Two-electron density-matrix bounds for the chloromethyl anion (H₂CCl⁻), (6e, 6o)

The model geometry is Cs, with these bond lengths in Å: C–Cl 1.95; each C–H 1.12. Angles: H1–C–H2 100°, H1–C–Cl 97°. H is the Coulomb Hamiltonian of 6 electrons in the 6 natural orbitals of a ¹A′ CASSCF/cc-pVDZ solution, with 10 inner orbitals (8 a′, 2 a″) kept full. This finite model is defined by its integrals in double precision, and its lower bounds say nothing about the continuum.

Orbitals (Cs labels; main atomic weights):
1 (a′): σ(C–H); H 1s 45%, C 2p 44%
2 (a″): σ(C–H); C 2p 50%, H 1s 50%
3 (a′): σ(C–Cl); Cl 3p 71%, C 2p 26%
4 (a′): σ*(C–Cl); C 2p 45%, Cl 3p 21%, C 2s 17%
5 (a″): σ*(C–H); H 1s 46%, C 2p 42%, non-valence 11%
6 (a′): σ*(C–H); C 2p 40%, H 1s 36%, non-valence 10%

The determinant Φ with occupations |222000⟩ lies at −498.4541 hartree. E is H's lowest singlet eigenvalue, in millihartree (mEh) from there, and −E will be called the correlation energy. How closely does each positivity condition bound E, and what does it forbid?

Energy bounds are rounded outwards (lower ones down, upper ones up). The gaps and percentages that follow come from the printed numbers, and are rounded down where marked ≥.

⟨H⟩ is linear in the one- and two-electron density matrices (the moments), so its minimum under conditions that every state obeys is a lower bound, here certified in interval arithmetic. The minimizing moments are called the optimum. With annihilators a, occupations n = a†a and their total N, ⟨B†B⟩ ≥ 0 for any linear combination B of monomials aa (D), a†a† (Q) or a†a (G). For aaa (T1) or a†aa (T2), the three-electron terms cancel in ⟨B†B + BB†⟩ ≥ 0. The moments are spin-invariant, and obey the sum rules ⟨X(N − 6)⟩ = ⟨XS_z⟩ = 0 for X = 1 or a†a. So the 6 electrons form 6 singlet and 9 triplet pairs, as do the 6 holes. The 204 distinct moments fill blocks of these sizes.
operators | A′ | A″
D, Q, spin 0 | 13 | 8
D, Q, spin 1 | 7 | 8
G, spin 0 | 20 | 16
G, spin 1 | 20 | 16
T1, spin 1/2 | 36 | 34
T1, spin 3/2 | 8 | 12
T2, spin 1/2 | 112 | 104
T2, spin 3/2 | 44 | 46

H couples Φ by V = 102 mEh to a function with occupations |220200⟩ that lies Δ = 1212 above it, so those two alone reach about Δ/2 − √(V² + Δ²/4) = −8.5. Full CI (95 ¹A′ functions) gives a state Ψ with the leading weights |222000⟩ 0.964, |220200⟩ 0.0074, |112011⟩ 0.0060, |202020⟩ 0.0049, |220101⟩ 0.0030, |112110⟩ 0.0028 and occupations 1.978, 1.976, 1.973, 0.029, 0.023, 0.022. Ψ proves E ≤ −57.1405 and is numerically exact, so a lower bound's gap to that is its own slack. Among cheaper upper bounds, CISD (31 functions) gives −55.18, CISDT (64 functions) gives −55.76 and CISDTQ (89 functions) gives −57.098.

In the ladder, Pauli caps each spin orbital at one electron. An eigenvalue is the least value of a condition's mean square over B with coefficients of norm 1, and the last column has those below −10⁻⁵ of the next two conditions, at each optimum.
conditions | E ≥ | gap | gap over −E | seconds | eigenvalues
D | −1348 | 1290.8595 | 2259% | 0.06 | Q −2.0, G −5.9
D+Pauli | −989 | 931.8595 | 1631% | 0.06 | Q −1.0, G −2.1
DQ | −226.9 | 169.7595 | 297% | 0.08 | G −0.67, T1 −0.13
DG | −62.05 | 4.9095 | 8.6% | 0.1 | Q −0.026, T1 −0.020
DQG | −60.25 | 3.1095 | 5.4% | 0.2 | T1 −0.0032, T2 −0.0043
DQG+T1 | −57.898 | 0.7575 | 1.3% | 0.3 | T2 −0.00070
DQG+T2 | −57.2386 | 0.0981 | 0.17% | 0.9 | –
DQG+T1+T2 | −57.2368 | 0.0963 | 0.17% | 1.1 | –

D alone lets orbital 1 [σ(C–H)] hold 2.84 electrons, and Pauli closes 28% of the D gap.

The D+Pauli optimum violates Q, for example on orbital 3 [σ(C–Cl)]. For B = a†₃↑a†₃↓, B†B = (1−n₃↑)(1−n₃↓) = 1 − n₃↑ − n₃↓ + n₃↑n₃↓ has the mean 0.011 in Ψ, but −0.876 in that optimum. In all, Q closes 82% of the D+Pauli gap. Imposing this inequality alone gives E ≥ −835, or 20% of the gain from Q.

The DQ optimum violates G, for example on orbitals 1 [σ(C–H)], 3 [σ(C–Cl)], 4 [σ*(C–Cl)] and 6 [σ*(C–H)]. Take B₁ = a†₄↑a₃↑, B₂ = a†₄↓a₃↓, B₃ = a†₁↑a₆↑ and B₄ = a†₁↓a₆↓.
rounded mean of | Ψ | DQ
B₁†B₁ = n₃↑(1−n₄↑) = n₃↑ − n₃↑n₄↑ | 0.983 | 0.948
B₂†B₂ = n₃↓(1−n₄↓) = n₃↓ − n₃↓n₄↓ | 0.983 | 0.948
B₃†B₃ = (1−n₁↑)n₆↑ = n₆↑ − n₁↑n₆↑ | 0.006 | 0.049
B₄†B₄ = (1−n₁↓)n₆↓ = n₆↓ − n₁↓n₆↓ | 0.006 | 0.049
B₁†B₂ = a†₃↑a₄↑a†₄↓a₃↓ = −a†₃↑a†₄↓a₄↑a₃↓ | 0.001 | 0.004
B₁†B₃ = a†₃↑a₄↑a†₁↑a₆↑ = −a†₁↑a†₃↑a₆↑a₄↑ | −0.016 | −0.215
B₁†B₄ = a†₃↑a₄↑a†₁↓a₆↓ = −a†₁↓a†₃↑a₆↓a₄↑ | −0.015 | −0.166
B₂†B₃ = a†₃↓a₄↓a†₁↑a₆↑ = −a†₁↑a†₃↓a₆↑a₄↓ | −0.015 | −0.166
B₂†B₄ = a†₃↓a₄↓a†₁↓a₆↓ = −a†₁↓a†₃↓a₆↓a₄↓ | −0.016 | −0.215
B₃†B₄ = a†₆↑a₁↑a†₁↓a₆↓ = −a†₁↓a†₆↑a₆↓a₁↑ | 0.002 | 0.000
For B = B₁ + B₂ + 2B₃ + 2B₄, the last column gives ⟨B†B⟩ = 0.948 + 0.948 + 4×0.049 + 4×0.049 + 2×0.004 − 4×0.215 − 4×0.166 − 4×0.166 − 4×0.215 + 8×0.000 = −0.752, against 1.784 in Ψ. In all, G closes 98% of the DQ gap. Imposing this 4×4 block alone gives E ≥ −212.4, or 8.7% of the gain from G. All of G on these 4 orbitals gives E ≥ −165.7, or 37% of that gain.

The DG optimum violates Q, for example on orbitals 2 [σ(C–H)], 3 [σ(C–Cl)] and 4 [σ*(C–Cl)]. Take B₁ = a†₄↑a†₄↓, B₂ = a†₃↑a†₃↓ and B₃ = a†₂↑a†₂↓.
rounded mean of | Ψ | DG
B₁†B₁ = (1−n₄↑)(1−n₄↓) = 1 − n₄↑ − n₄↓ + n₄↑n₄↓ | 0.981 | 0.982
B₂†B₂ = (1−n₃↑)(1−n₃↓) = 1 − n₃↑ − n₃↓ + n₃↑n₃↓ | 0.011 | 0.010
B₃†B₃ = (1−n₂↑)(1−n₂↓) = 1 − n₂↑ − n₂↓ + n₂↑n₂↓ | 0.007 | 0.005
B₁†B₂ = a₄↓a₄↑a†₃↑a†₃↓ = a†₃↑a†₃↓a₄↓a₄↑ | −0.086 | −0.092
B₁†B₃ = a₄↓a₄↑a†₂↑a†₂↓ = a†₂↑a†₂↓a₄↓a₄↑ | −0.018 | −0.030
B₂†B₃ = a₃↓a₃↑a†₂↑a†₂↓ = a†₂↑a†₂↓a₃↓a₃↑ | 0.001 | −0.008
For B = B₁ + 6B₂ + 5B₃, the last column gives ⟨B†B⟩ = 0.982 + 36×0.010 + 25×0.005 − 12×0.092 − 10×0.030 − 60×0.008 = −0.417, against 0.400 in Ψ. In all, Q closes 37% of the DG gap. Imposing this 3×3 block alone gives E ≥ −61.93, or 6.7% of the gain from Q. All of Q on these 3 orbitals gives E ≥ −61.93, or 6.7% of that gain.

The DQG optimum violates T1, for example on orbitals 1, 2 [σ(C–H)] and 5 [σ*(C–H)]. Take B₁ = a₅↑a₁↓a₁↑ and B₂ = a₅↑a₂↓a₂↑ (braces are anticommutators).
rounded mean of | Ψ | DQG
{B₁†, B₁} = n₁↑n₁↓n₅↑ + (1−n₁↑)(1−n₁↓)(1−n₅↑) = 1 − n₁↑ − n₁↓ − n₅↑ + n₁↑n₁↓ + n₁↑n₅↑ + n₁↓n₅↑ | 0.0109 | 0.0137
{B₂†, B₂} = n₂↑n₂↓n₅↑ + (1−n₂↑)(1−n₂↓)(1−n₅↑) | 0.0021 | 0.0004
{B₁†, B₂} = [n₅↑ + (1−n₅↑)]a†₁↑a†₁↓a₂↓a₂↑ = a†₁↑a†₁↓a₂↓a₂↑ | 0.0044 | 0.0049
In the last column the cross term's size exceeds the Cauchy–Schwarz limit √(0.0137×0.0004) = 0.0023. For B = B₁ − 2B₂, ⟨B†B + BB†⟩ = 0.0137 + 4×0.0004 − 4×0.0049 = −0.0043, against 0.0017 in Ψ. In all, T1 closes 76% of the DQG gap. Imposing this 2×2 block alone gives E ≥ −60.20, or 2.1% of the gain from T1. All of T1 on these 3 orbitals gives E ≥ −60.20, or 2.1% of that gain.

The DQG optimum violates T2, for example on orbitals 1, 2 [σ(C–H)] and 5 [σ*(C–H)]. Take B₁ = a†₂↓a₅↑a₁↑ and B₂ = a†₁↓a₅↑a₂↑.
rounded mean of | Ψ | DQG
{B₁†, B₁} = n₁↑(1−n₂↓)n₅↑ + (1−n₁↑)n₂↓(1−n₅↑) = n₂↓ − n₁↑n₂↓ + n₁↑n₅↑ − n₂↓n₅↑ | 0.0109 | 0.0129
{B₂†, B₂} = (1−n₁↓)n₂↑n₅↑ + n₁↓(1−n₂↑)(1−n₅↑) | 0.0022 | −0.0002
{B₁†, B₂} = −[n₅↑ + (1−n₅↑)]a†₁↑a†₁↓a₂↓a₂↑ = −a†₁↑a†₁↓a₂↓a₂↑ | −0.0044 | −0.0049
The last column's −0.0002 for B₂ is already impossible, and the cross term makes it worse. For B = B₁ + 2B₂, ⟨B†B + BB†⟩ = 0.0129 − 4×0.0002 − 4×0.0049 = −0.0075, against 0.0021 in Ψ. In all, T2 closes 97% of the DQG gap. Imposing this 2×2 block alone gives E ≥ −60.15, or 3.3% of the gain from T2. All of T2 on these 3 orbitals gives E ≥ −60.11, or 4.6% of that gain.

T2 closes 87% of the DQG+T1 gap. Its eigenvalue −0.00070 at that optimum belongs to B = 0.38 n₄↑a₃↑ + 0.37 a†₄↓a₄↑a₃↓ − 0.22 n₄↓a₄↑ + 0.21 a†₃↓a₄↓a₃↑ + 0.20 n₃↓a₄↑ + …

The optima's moments, here and above, are uncertified. In this selection, n with no arrow counts both spins, and S is an orbital's spin.
rounded mean of | Ψ | DQG+T1+T2 | DQG+T1 | DQG | DQ
n₁ | 1.978 | 1.978 | 1.977 | 1.976 | 1.902
n₂ | 1.976 | 1.975 | 1.974 | 1.974 | 1.901
n₃ | 1.973 | 1.973 | 1.972 | 1.971 | 1.895
n₄ | 0.029 | 0.029 | 0.030 | 0.029 | 0.103
n₅ | 0.023 | 0.023 | 0.023 | 0.026 | 0.099
n₆ | 0.022 | 0.022 | 0.023 | 0.024 | 0.100
a†₄↑a†₄↓a₃↓a₃↑ | −0.086 | −0.086 | −0.088 | −0.087 | −0.162
a†₅↑a†₅↓a₂↓a₂↑ | −0.070 | −0.071 | −0.073 | −0.078 | −0.228
a†₆↑a†₆↓a₁↓a₁↑ | −0.052 | −0.052 | −0.053 | −0.067 | −0.158
S₁·S₂ | −0.006 | −0.006 | −0.006 | −0.005 | 0.004
S₅·S₆ | −0.004 | −0.004 | −0.005 | −0.005 | 0.002

So −57.2368 ≤ E ≤ −57.1405. CISD provably holds at least 55.18/60.25 ≥ 91.5% of the correlation energy by DQG, and 55.18/57.2368 ≥ 96.4% by DQG+T1+T2.